Density-matrix bounds for PF₂⁻ as its P–F bonds stretch, (4e, 4o)

The model geometry is C2v, with these bond lengths in Å: each P–F 1.71. Angle: F1–P–F2 97°. From there P–F1 and P–F2 are set to r = 1.5, 1.71, 2.1, 2.5, 2.9, 3.4 and 4.3 Å, the pieces moving rigidly. At each point H is the Coulomb Hamiltonian of 4 electrons in the 4 natural orbitals of a ¹A₁ CASSCF/cc-pVDZ solution, with 15 inner orbitals (7 a₁, 1 a₂, 3 b₁, 4 b₂) kept full. This finite model is defined by its integrals in double precision, and its lower bounds say nothing about the continuum.

Orbitals at 1.71 Å (C2v labels; main atomic weights):
1 (a₁): σ(P–F); F 2p 70%, P 3p 23%
2 (b₂): σ(P–F); F 2p 78%, P 3p 14%
3 (a₁): σ*(P–F); P 3p 49%, F 2p 17%, non-valence 19%
4 (b₂): σ*(P–F); P 3p 50%, F 2p 11%, non-valence 35%

E(r) is H's lowest singlet eigenvalue, in millihartree (mEh) from −539.619 hartree. The correlation energy will mean its depth below the restricted Hartree–Fock solution of H that is reached from Φ, the closed-shell determinant of these orbitals with most weight in that state. How do the lower bounds hold up along this path, and do MP2 or coupled cluster fall below them?

Energy bounds are rounded outwards (lower ones down, upper ones up), and MP2, CCSD and CCSD(T) energies towards E. The bounds' gaps, and the percentages that follow, come from the printed numbers, and are rounded up where marked ≤.

⟨H⟩ is linear in the one- and two-electron density matrices (the moments), so its minimum under conditions that every state obeys is a lower bound, here certified in interval arithmetic. The minimizing moments are called the optimum. With annihilators a, occupations n = a†a and their total N, ⟨B†B⟩ ≥ 0 for any linear combination B of monomials aa (D), a†a† (Q) or a†a (G). For aaa (T1) or a†aa (T2), the three-electron terms cancel in ⟨B†B + BB†⟩ ≥ 0. The moments are spin-invariant, and obey the sum rules ⟨X(N − 4)⟩ = ⟨XS_z⟩ = 0 for X = 1 or a†a.

Full CI gives the trial state Ψ (¹A₁), which is numerically exact, so the gaps below are the lower bounds' own slack.
r | natural occupations | weight of Φ | correlation energy | E ≤
1.5 Å | 1.99 1.99 0.01 0.01 | 0.99 | 32.1 | 25.697
1.71 Å | 1.98 1.98 0.02 0.02 | 0.98 | 41.6 | −41.958
2.1 Å | 1.95 1.95 0.06 0.05 | 0.95 | 62.5 | 12.031
2.5 Å | 1.87 1.87 0.14 0.12 | 0.87 | 96.6 | 97.303
2.9 Å | 1.71 1.70 0.30 0.29 | 0.72 | 153 | 157.933
3.4 Å | 1.40 1.38 0.62 0.60 | 0.46 | 244 | 193.941
4.3 Å | 1.08 1.07 0.93 0.92 | 0.23 | 344 | 207.249

Lower bounds, with each gap as a share of the correlation energy:
r | DQ | DQG | DQG+T1 | DQG+T1+T2
1.5 Å | 16.71 (28%) | 25.669 (0.087%) | 25.695 (≤ 0.0063%) | 25.696 (≤ 0.0032%)
1.71 Å | −54.03 (29%) | −42.022 (0.15%) | −41.961 (0.0072%) | −41.959 (≤ 0.0025%)
2.1 Å | −5.61 (28%) | 11.827 (0.33%) | 11.994 (0.059%) | 12.030 (≤ 0.0016%)
2.5 Å | 67.2 (31%) | 96.575 (0.75%) | 96.977 (0.34%) | 97.299 (0.0041%)
2.9 Å | 92.0 (43%) | 155.32 (1.7%) | 156.740 (0.78%) | 157.787 (0.095%)
3.4 Å | 49.5 (59%) | 189.92 (1.6%) | 192.966 (0.40%) | 193.701 (0.098%)
4.3 Å | 22.2 (54%) | 206.770 (0.14%) | 207.240 (0.0026%) | 207.242 (0.0020%)
mean seconds | 0.03 | 0.07 | 0.08 | 0.2

Next is the DQG optimum, uncertified. An eigenvalue is the least value of a condition's mean square over B with coefficients of norm 1 (– if above −10⁻⁵).
r | DQG gap | largest difference from Ψ's occupations | T1 eigenvalue | T2 eigenvalue | gap closed by T1
1.5 Å | 0.028 | 0.0001 | −0.00004 | −0.00006 | 93%
1.71 Å | 0.064 | 0.0002 | −0.00013 | −0.00022 | 95%
2.1 Å | 0.204 | 0.0008 | −0.00081 | −0.0014 | 82%
2.5 Å | 0.728 | 0.0032 | −0.0030 | −0.0051 | 55%
2.9 Å | 2.613 | 0.011 | −0.019 | −0.033 | 54%
3.4 Å | 4.021 | 0.021 | −0.052 | −0.089 | 76%
4.3 Å | 0.479 | 0.030 | −0.076 | −0.13 | 98%

At 1.71 Å, Ψ has the leading weights |2200⟩ 0.980, |1111⟩ 0.0094, |0220⟩ 0.0033 (digits are occupations of that point's natural orbitals, in order). The DQG optimum violates T1, for example on orbitals 1, 2 [σ(P–F)] and 4 [σ*(P–F)]. Take B₁ = a₄↑a₁↓a₁↑ and B₂ = a₄↑a₂↓a₂↑ (braces are anticommutators).
rounded mean of | Ψ | DQG
{B₁†, B₁} = n₁↑n₁↓n₄↑ + (1−n₁↑)(1−n₁↓)(1−n₄↑) = 1 − n₁↑ − n₁↓ − n₄↑ + n₁↑n₁↓ + n₁↑n₄↑ + n₁↓n₄↑ | 0.00537 | 0.00626
{B₂†, B₂} = n₂↑n₂↓n₄↑ + (1−n₂↑)(1−n₂↓)(1−n₄↑) | 0.00474 | 0.00460
{B₁†, B₂} = [n₄↑ + (1−n₄↑)]a†₁↑a†₁↓a₂↓a₂↑ = a†₁↑a†₁↓a₂↓a₂↑ | 0.00504 | 0.00543
In the last column the cross term's size exceeds the Cauchy–Schwarz limit √(0.00626×0.00460) = 0.00537. For B = 4B₁ − 5B₂, ⟨B†B + BB†⟩ = 16×0.00626 + 25×0.00460 − 40×0.00543 = −0.00204, against 0.00282 in Ψ. Alone, this 2×2 block gives E ≥ −42.001, closing 33% of the gap.

At 3.4 Å, where the DQG gap is largest in mEh, Ψ has the leading weights |2200⟩ 0.460, |1111⟩ 0.209, |2020⟩ 0.126. The DQG optimum violates T1, for example on orbitals 1, 2 [σ(P–F)] and 4 [σ*(P–F)]. Take B₁ = a₄↑a₂↓a₂↑ and B₂ = a₄↑a₁↓a₁↑.
rounded mean of | Ψ | DQG
{B₁†, B₁} = n₂↑n₂↓n₄↑ + (1−n₂↑)(1−n₂↓)(1−n₄↑) = 1 − n₂↑ − n₂↓ − n₄↑ + n₂↑n₂↓ + n₂↑n₄↑ + n₂↓n₄↑ | 0.240 | 0.203
{B₂†, B₂} = n₁↑n₁↓n₄↑ + (1−n₁↑)(1−n₁↓)(1−n₄↑) | 0.016 | −0.001
{B₁†, B₂} = [n₄↑ + (1−n₄↑)]a†₂↑a†₂↓a₁↓a₁↑ = a†₂↑a†₂↓a₁↓a₁↑ | 0.063 | 0.089
The last column's −0.001 for B₂ is already impossible, and the cross term makes it worse. For B = B₁ − 2B₂, ⟨B†B + BB†⟩ = 0.203 − 4×0.001 − 4×0.089 = −0.157, against 0.052 in Ψ. Alone, this 2×2 block gives E ≥ 190.87, closing 24% of the gap.

At 4.3 Å, Ψ has the leading weights |1111⟩ 0.248, |2200⟩ 0.232, |2020⟩ 0.186. The DQG optimum violates T1, for example on orbitals 1, 2 [σ(P–F)] and 3 [σ*(P–F)]. Take B₁ = a₃↑a₁↓a₁↑ and B₂ = a₃↑a₂↓a₂↑.
rounded mean of | Ψ | DQG
{B₁†, B₁} = n₁↑n₁↓n₃↑ + (1−n₁↑)(1−n₁↓)(1−n₃↑) = 1 − n₁↑ − n₁↓ − n₃↑ + n₁↑n₁↓ + n₁↑n₃↑ + n₁↓n₃↑ | 0.367 | 0.247
{B₂†, B₂} = n₂↑n₂↓n₃↑ + (1−n₂↑)(1−n₂↓)(1−n₃↑) | 0.000 | 0.000
{B₁†, B₂} = [n₃↑ + (1−n₃↑)]a†₁↑a†₁↓a₂↓a₂↑ = a†₁↑a†₁↓a₂↓a₂↑ | 0.006 | 0.122
For B = B₁ − 2B₂, the last column gives ⟨B†B + BB†⟩ = 0.247 + 4×0.000 − 4×0.122 = −0.241, against 0.343 in Ψ. Alone, this 2×2 block gives E ≥ 206.893, closing 26% of the gap.

MP2, CCSD (iterated from the CISD amplitudes) and CCSD(T) are floating-point values for the same H, on the restricted Hartree–Fock solution that Φ relaxes to. A value below a lower bound is marked with the first rung that shows it. A – means that the method was not run, the reference being too poor, or did not converge. A ? means that the printed bounds do not decide. Unmarked values lie above E.
r | HOMO–LUMO gap (hartree) | MP2 | CCSD | CCSD(T)
1.5 Å | 1.88 | 34.3 | 25.700 | 25.696 ?
1.71 Å | 1.41 | −29.3 | −41.955 | −41.959 ?
2.1 Å | 0.86 | 34.1 | 11.992 < DQG+T1 | 11.986 < DQG+T1
2.5 Å | 0.55 | 134.1 | 96.83 < DQG+T1 | 96.92 < DQG+T1
2.9 Å | 0.37 | 216.7 | 155.3 < DQG | 156.32 < DQG+T1
3.4 Å | 0.24 | 276.1 | 178.8 < DQG | 187.0 < DQG
4.3 Å | 0.12 | 229.0 | – | –
CCSD is below this H's exact energy at 2.1 Å, 2.5 Å, 2.9 Å and 3.4 Å, at 3.4 Å by at least 193.701 − 178.8 = 14.901 mEh (6.1% of the correlation energy). CCSD(T) is below this H's exact energy at 2.1 Å, 2.5 Å, 2.9 Å and 3.4 Å, at 3.4 Å by at least 193.701 − 187.0 = 6.701 mEh (2.7% of the correlation energy).

One point's lower bound and another's upper bound enclose E(4.3 Å) − E(1.71 Å), which the trial energies put at 249.207.
conditions | at least | at most | width over that
DQG | 206.770 − (−41.958) = 248.728 | 207.249 − (−42.022) = 249.271 | 0.22%
DQG+T1 | 207.240 − (−41.958) = 249.198 | 207.249 − (−41.961) = 249.21 | 0.0048%
DQG+T1+T2 | 207.242 − (−41.958) = 249.2 | 207.249 − (−41.959) = 249.208 | 0.0032%
DQ proves that 1.71 Å is the lowest of these points in this orbital space.